An off-centre donor in a parabolic wire and a parallel magnetic field

The confinement has ω_x = 1 and ω_y = 1, and B = 1 lies along z. In effective atomic units and without spin, H = ½(p + A)² + ½(x − 0.5)² + ½y² − 1/r, with A = (−½y, ½x, 0). Enclose E, the lowest level with odd parity under z → −z, in the 3D continuum.

Bounds, including intermediate ones, are rounded outwards (lower ones down, upper ones up). Gaps and percentages come from the printed numbers.

Expanded, H = H₀ − 1/r with H₀ = ½p² + 0.625ρ² − ½x + ½L_z + 0.125, where ρ² = x² + y². Its normal modes have Ω⁴ − 3Ω² + 1 = 0, or Ω = 0.6180 and 1.618, and motion along z is free. So its spectrum in the sector starts at E₀ ≈ 1.118.

By the diamagnetic inequality in the half-space z > 0, 0.195(p + A)² − 1/r ≥ −0.125/0.39. The rest of H is at least 0.8384, so E ≥ 0.5178. Giving 0.19p² to the attraction puts its level n = 2 at −0.125/0.38. Then H₀ − 0.19p² has Ω⁴ − 2.05Ω² + 0.275625 = 0, or Ω = 0.38034 and 1.3803; and a classical minimum of −19/840, so it's at least 0.8577. Together, E ≥ 0.5287. From above, the trial function r e^(−λr) with nℓ, m = 2p, 0 has ⟨H⟩ = 0.5λ² − 0.5λ + 0.125 + 1.875/λ², and λ = 1.5 gives E ≤ 1.3334.

To prove E ≥ ε, show that H − ε has no negative eigenvalue. For a share t of the kinetic energy, write H − ε = [t(p² + λ²)/2 − 1/r] + W. The bracket is diagonal in the Sturmians, which are Coulomb functions with the common exponent λ and ⟨1/r⟩ = 1. Its entries are tλn − 1, with n = radial nodes + ℓ + 1, so only the first few are negative. If W ≥ 0, then W ≥ WP(PWP)⁻¹PW for any projector P (Aronszajn), and with P on a few Sturmians that leaves a finite matrix. For one function φ, with w = ⟨s, Wφ⟩ on each Sturmian s, the determinant changes sign, so that one negative eigenvalue is lifted, if ⟨φ, Wφ⟩ + Σw²/(tλn − 1) < 0. Sturmians left out of a table have w = 0.

Take t = 0.21, λ = 1.8 and ε = 0.62. Then H₀ − 0.105p² has Ω⁴ − 2.475Ω² + 0.543906 = 0, or Ω = 0.493730 and 1.49373; and a classical minimum of −0.00889831, so it's at least 0.98483. That is at least ε + tλ²/2 = 0.9602, so W ≥ 0. For the single Sturmian φ with nℓ, m = 2p, 0, which L_z annihilates,
  Wφ = [2.844/r − 2.115 + 0.625ρ² − ½x]φ.
The table has each operator's element between s and φ at λ = 1. By scaling, w is their sum with the weights −2.115/1.8 = −1.175, 0.625/1.8³ ≈ 0.10717 and −0.5/1.8² ≈ −0.15432, plus 2.844 for s = φ.
s (nℓ, m) | overlap | ρ² | x | w | tλn − 1 | w²/(tλn − 1)
2p, 0 | 2 | 6 | 0 | 1.137 | −0.244 | −5.298
3p, 0 | −1 | −9 | 0 | 0.2105 | 0.134 | 0.3307
3d, 1 | 0 | 0 | −3√2/2 | 0.3274 | 0.134 | 0.7999
3d, −1 | 0 | 0 | 3√2/2 | −0.3274 | 0.134 | 0.7999
4p, 0 | 0 | 9√10/5 | 0 | 0.6100 | 0.512 | 0.7268
4d, 1 | 0 | 0 | √3/2 | −0.1336 | 0.512 | 0.03486
4d, −1 | 0 | 0 | −√3/2 | 0.1336 | 0.512 | 0.03486
4f, 0 | 0 | −12√10/5 | 0 | −0.8134 | 0.512 | 1.292
5p, 0 | 0 | −3√5/5 | 0 | −0.1438 | 0.89 | 0.02323
5f, 0 | 0 | 6√5/5 | 0 | 0.2876 | 0.89 | 0.09294
The last column and ⟨φ, Wφ⟩ = 1.137 add up to −0.026 < 0. That lifts the bracket's only negative entry, so E ≥ 0.62.

Now P takes all Sturmians with n ≤ N. The upper bound is Rayleigh–Ritz's in the same shells, with its own λ, and both are checked in interval arithmetic.
N | functions | λ | t | lower | upper | gap/binding | seconds, given λ
2 | 1 | 1.8 | 0.21 | 0.62 | 1.34 | 2.5 | 0.02
3 | 4 | 1.4 | 0.27 | 0.67 | 1.15 | 1.7 | 0.04
4 | 10 | 2 | 0.152 | 0.71 | 0.99 | 0.97 | 0.02
6 | 35 | 2 | 0.133 | 0.766 | 0.882 | 0.40 | 0.04
8 | 84 | 2 | 0.123 | 0.793 | 0.849 | 0.19 | 0.08
11 | 220 | 2.5 | 0.081 | 0.815 | 0.8333 | 0.063 | 0.3
15 | 560 | 3 | 0.057 | 0.8248 | 0.8288 | 0.014 | 2
With E₀ ≈ 1.11803, the binding energy obeys 0.2892 ≤ E₀ − E ≤ 0.2933, and relative gaps use its lower end. The earlier lower bounds fall short of the best upper one by 108% (diamagnetic inequality), 104% (shared kinetic energy) and 72% (one-function projection).

Keeping only the lowest angular momenta, at N = 11 and the same λ, with t searched afresh:
max ℓ | its weight in ψ at N = 15 (uncertified) | lower | upper
1 | 0.6416 | 0.59 | 1.23
2 | 0.0721 | 0.66 | 1.11
3 | 0.1775 | 0.72 | 0.96
4 | 0.0319 | 0.750 | 0.913
5 | 0.0452 | 0.773 | 0.875

The best Ritz function's moments (uncertified), with the first trial's in brackets, are ⟨1/r⟩ ≈ 0.476 (0.750), ⟨x²⟩ ≈ 0.633 (0.667), ⟨y²⟩ ≈ 0.429 (0.667), ⟨z²⟩ ≈ 6.95 (2.00), ⟨x⟩ ≈ 0.448 (0) and ⟨L_z⟩ ≈ −0.100 (0).

Other levels, bounded the same way:
sector | level | lower | upper | level − E ≥ | ≤
even in z | 1 | 0.12737 | 0.12738 | −0.70143 | −0.69742

Varying the offset, which leaves E₀ the same:
offset | binding at least | at most
0.05 | 0.3017 | 0.3084
0.3 | 0.2967 | 0.3042
0.5 | 0.2892 | 0.2933
0.65 | 0.279 | 0.290